Stacking of close-packed layers, with J₁, J₂, J₃, J₄, J₅, K and L

An infinite stack of close-packed layers has each layer in position A, B or C, unlike the one below. Let σᵢ = +1 if the step to layer i is A→B, B→C or C→A, and −1 otherwise. The energy is the sum over i of w = −J₁σᵢ₋₁σᵢ − J₂σᵢ₋₂σᵢ − J₃σᵢ₋₃σᵢ − J₄σᵢ₋₄σᵢ − J₅σᵢ₋₅σᵢ − Kσᵢ₋₃σᵢ₋₂σᵢ₋₁σᵢ − Lσᵢ₋₄σᵢ₋₃σᵢ₋₁σᵢ. Bound the least energy per layer, E₀, over all sequences, for (J₁, J₂, J₃, J₄, J₅, K, L) = (−2, −2, 1, −1, −1, −1, −2), (6, −1, −3, −2, −3, 1, 2) and (1, −2, −2, −1, 1, −2, −2).

Call a layer h if its two neighbours have the same position, and c otherwise. Then σ changes sign exactly at the h layers, so the letters fix every term. A sequence is a walk v → v′ on 16 states, the last four symbols, and w(x) is the cost of appending x. For any function u, u(v′) − u(v) telescopes, so E₀ ≥ min [w + u(v′) − u(v)] over all steps. Any cycle's mean cost is an upper bound, and the best u reaches the minimum mean cycle.

For (−2, −2, 1, −1, −1, −1, −2), no step is cheaper than appending h to cccc, so E₀ ≥ −2 − 2 + 1 − 1 − 1 − 1 − 2 = −8. Howard's policy iteration chooses one step p from each state, at first the cheapest. It keeps the best cycle, reroutes the states that miss it, and solves u(v) = w − (cycle mean) + u(v′) along p. The next round takes the steps of least w + u(v′). The table gives each round's p, after rerouting, and its u.

v | w(c) | w(h) | p₁ | u₁ | p₂ | u₂
cccc | 8 | −8 | h | −46/5 | h | −22/3
ccch | 2 | −2 | h | −18/5 | h | −2
cchc | 4 | −4 | h | −8/5 | h | −4/3
cchh | 2 | −2 | h | −4 | h | −8/3
chcc | 0 | 0 | c | −24/5 | c | −8/3
chch | 2 | −2 | h | 0 | h | 0
chhc | 4 | −4 | h | −14/5 | h | −2
chhh | −6 | 6 | c | −22/5 | c | −10/3
hccc | 6 | −6 | h | −36/5 | h | −16/3
hcch | 4 | −4 | h | −28/5 | h | −4
hchc | 6 | −6 | h | −18/5 | h | −10/3
hchh | 0 | 0 | c | −2/5 | h | −2/3
hhcc | 2 | −2 | h | −26/5 | h | −10/3
hhch | 0 | 0 | c | −6/5 | c | −2/3
hhhc | 2 | −2 | h | −4/5 | h | 0
hhhh | −4 | 4 | c | −12/5 | c | −4/3

Gaps are relative to the full range of the energy per layer, from the minimum to the maximum mean cycle, 32/3.
Round 1: repeating (hchch) = 10H gives E₀ ≤ −12/5. The worst step, hchh → chhh, gives E₀ ≥ −22/5 + 2/5 = −4, a gap of 15%.
Round 2: repeating (hhchch) = 6H gives E₀ ≤ −8/3. Take u = u₂. Then no excess Δ = w + u(v′) − u(v) + 8/3 is negative:

v | u | Δ(c) | Δ(h)
cccc | −22/3 | 32/3 | 0
ccch | −2 | 16/3 | 0
cchc | −4/3 | 16/3 | 0
cchh | −8/3 | 16/3 | 0
chcc | −8/3 | 0 | 4/3
chch | 0 | 4/3 | 0
chhc | −2 | 16/3 | 0
chhh | −10/3 | 0 | 32/3
hccc | −16/3 | 20/3 | 0
hcch | −4 | 28/3 | 0
hchc | −10/3 | 28/3 | 0
hchh | −2/3 | 4/3 | 0
hhcc | −10/3 | 8/3 | 0
hhch | −2/3 | 0 | 8/3
hhhc | 0 | 4/3 | 0
hhhh | −4/3 | 0 | 20/3

Δ vanishes along chhh → hhhc → hhch → hchc → chch → hchh → chhh, which repeats (chchhh), the polytype 6H with layers ABCBAB, so E₀ = (J₁ + J₂ − J₃ + J₄ + J₅ − K + L)/3 = −8/3. No other cycle ties. A cheapest fault, …(chchhh) cchhh (chchhh)…, pays 4/3 on hhhc → hhcc. Now vary J₃ alone. As E₀ is concave, certificates at the crossings and limits (not shown) prove the whole table.

a ground state | E₀ | range
(cch) = 6H | (5 + 3J₃)/3 | J₃ ≤ −16/3
(cchhh) = 10H | (J₃ − 13)/5 | −16/3 ≤ J₃ ≤ 1/2
(chchhh) = 6H | (−7 − J₃)/3 | 1/2 ≤ J₃ ≤ 2
(chchh) = 10H | (−9 − 3J₃)/5 | 2 ≤ J₃ ≤ 11/3
(chh) = 9R | (−1 − 3J₃)/3 | J₃ ≥ 11/3

For (6, −1, −3, −2, −3, 1, 2), no step is cheaper than appending c to ccch, so E₀ ≥ −6 − 1 − 3 − 2 − 3 − 1 − 2 = −18.

v | w(c) | w(h) | p₁ | u₁ | p₂ | u₂ | p₃ | u₃ | p₄ | u₄
cccc | 0 | 0 | c | 0 | h | −14/3 | h | 0 | h | 0
ccch | −18 | 18 | c | −44 | c | −34/3 | c | −44/5 | c | −44/5
cchc | −14 | 14 | c | −26 | c | 0 | c | 2/5 | c | 2/5
cchh | 0 | 0 | c | −6 | h | 68/3 | c | 118/5 | h | 102/5
chcc | −6 | 6 | c | −12 | h | 22/3 | c | 28/5 | c | 28/5
chch | −4 | 4 | c | −24 | c | 26/3 | c | 56/5 | c | 56/5
chhc | 0 | 0 | c | −6 | h | 28/3 | c | 74/5 | h | 14
chhh | −6 | 6 | c | −18 | c | 16 | c | 58/5 | c | 58/5
hccc | −6 | 6 | c | −6 | h | 4/3 | c | 14/5 | c | 14/5
hcch | −12 | 12 | c | −38 | c | −16/3 | c | −14/5 | c | −14/5
hchc | −8 | 8 | c | −20 | c | 6 | c | 32/5 | c | 32/5
hchh | −6 | 6 | c | −12 | c | 10 | c | 88/5 | c | 84/5
hhcc | 0 | 0 | c | −6 | h | 4/3 | h | 6 | h | 6
hhch | −10 | 10 | c | −30 | c | 8/3 | c | 26/5 | c | 26/5
hhhc | −6 | 6 | c | −12 | h | 46/3 | c | 44/5 | c | 44/5
hhhh | 0 | 0 | c | −12 | c | 22 | c | 88/5 | c | 88/5

Gaps are relative to the full range, 72/5.
Round 1: repeating (c) = 3C gives E₀ ≤ 0. The worst step, cccc → ccch, gives E₀ ≥ −44, a gap of 306%.
Round 2: repeating (chc) = 6H gives E₀ ≤ −20/3. The worst step, hhhc → hhcc, gives E₀ ≥ −6 + 4/3 − 46/3 = −20, a gap of 93%.
Round 3: repeating (hcccc) = 10H gives E₀ ≤ −44/5. The worst step, cchh → chhh, gives E₀ ≥ 58/5 − 118/5 = −12, a gap of 22%.
Round 4: repeating (hcccc) = 10H gives E₀ ≤ −44/5. Take u = u₄. Then no excess Δ = w + u(v′) − u(v) + 44/5 is negative:

v | u | Δ(c) | Δ(h)
cccc | 0 | 44/5 | 0
ccch | −44/5 | 0 | 56
cchc | 2/5 | 0 | 168/5
cchh | 102/5 | 12/5 | 0
chcc | 28/5 | 0 | 32/5
chch | 56/5 | 0 | 92/5
chhc | 14 | 4/5 | 0
chhh | 58/5 | 0 | 104/5
hccc | 14/5 | 0 | 16/5
hcch | −14/5 | 0 | 44
hchc | 32/5 | 0 | 108/5
hchh | 84/5 | 0 | 48/5
hhcc | 6 | 28/5 | 0
hhch | 26/5 | 0 | 152/5
hhhc | 44/5 | 0 | 56/5
hhhh | 88/5 | 0 | 44/5

Δ vanishes along ccch → cchc → chcc → hccc → cccc → ccch, which repeats (cccch), the polytype 10H with layers ABCABCBACB, so E₀ = (J₃ + 3J₄ + 5J₅ − 3J₁ − J₂ − K − L)/5 = −44/5. No other cycle ties. A cheapest fault, …(cccch) ccch (cccch)…, pays 16/5 on hccc → ccch. Now vary J₂ alone.

a ground state | E₀ | range
(ch) = 4H | 3 + J₂ | J₂ ≤ −14
(cch) = 6H | (J₂ − 19)/3 | −14 ≤ J₂ ≤ −5
(cccch) = 10H | (−45 − J₂)/5 | −5 ≤ J₂ ≤ 10
(c) = 3C | −1 − J₂ | J₂ ≥ 10

For (1, −2, −2, −1, 1, −2, −2), no step is cheaper than appending h to hccc, so E₀ ≥ 1 − 2 − 2 − 1 − 1 − 2 − 2 = −9.

v | w(c) | w(h) | p₁ | u₁ | p₂ | u₂
cccc | 7 | −7 | h | −10/3 | h | −14/5
ccch | −1 | 1 | c | 4/3 | c | 8/5
cchc | −1 | 1 | c | 0 | h | 0
cchh | −1 | 1 | c | −2/3 | c | −2
chcc | 3 | −3 | h | −4/3 | h | −4/5
chch | −5 | 5 | c | −14/3 | c | −18/5
chhc | −5 | 5 | c | −2 | c | −18/5
chhh | −5 | 5 | c | −8/3 | c | −4
hccc | 9 | −9 | h | −16/3 | h | −24/5
hcch | −3 | 3 | c | −2/3 | c | −2/5
hchc | −3 | 3 | c | −2 | c | −6/5
hchh | 1 | −1 | h | −4/3 | h | −12/5
hhcc | 1 | −1 | h | 2/3 | c | −6/5
hhch | −3 | 3 | c | −8/3 | c | −8/5
hhhc | −3 | 3 | c | 0 | c | −8/5
hhhh | −7 | 7 | c | −14/3 | c | −6

Gaps are relative to the full range, 48/5.
Round 1: repeating (chc) = 6H gives E₀ ≤ −7/3. The worst step, hhcc → hccc, gives E₀ ≥ 1 − 16/3 − 2/3 = −5, a gap of 28%.
Round 2: repeating (hcchc) = 15R gives E₀ ≤ −13/5. Take u = u₂. Then no excess Δ = w + u(v′) − u(v) + 13/5 is negative:

v | u | Δ(c) | Δ(h)
cccc | −14/5 | 48/5 | 0
ccch | 8/5 | 0 | 0
cchc | 0 | 4/5 | 0
cchh | −2 | 0 | 8/5
chcc | −4/5 | 8/5 | 0
chch | −18/5 | 0 | 44/5
chhc | −18/5 | 0 | 48/5
chhh | −4 | 0 | 28/5
hccc | −24/5 | 68/5 | 0
hcch | −2/5 | 0 | 4
hchc | −6/5 | 0 | 16/5
hchh | −12/5 | 12/5 | 0
hhcc | −6/5 | 0 | 12/5
hhch | −8/5 | 0 | 24/5
hhhc | −8/5 | 0 | 28/5
hhhh | −6 | 0 | 48/5

Δ vanishes along cchh → chhc → hhcc → hccc → ccch → cchh, which repeats (ccchh), the polytype 5H with layers ABCAB, so E₀ = (3K + 3L − J₁ − J₂ − J₃ − J₄ − 5J₅)/5 = −13/5. The only other such cycle, (cchch) = 15R, shares no state with it, so there is no residual entropy. Now vary K alone.

a ground state | E₀ | range
(cchh) = 12R | 1 + K | K ≤ −6
(ccchh) = 5H | (3K − 7)/5 | −6 ≤ K ≤ −2
(cchch) = 15R | (−15 − K)/5 | −2 ≤ K ≤ 0
(ch) = 4H | −3 − K | K ≥ 0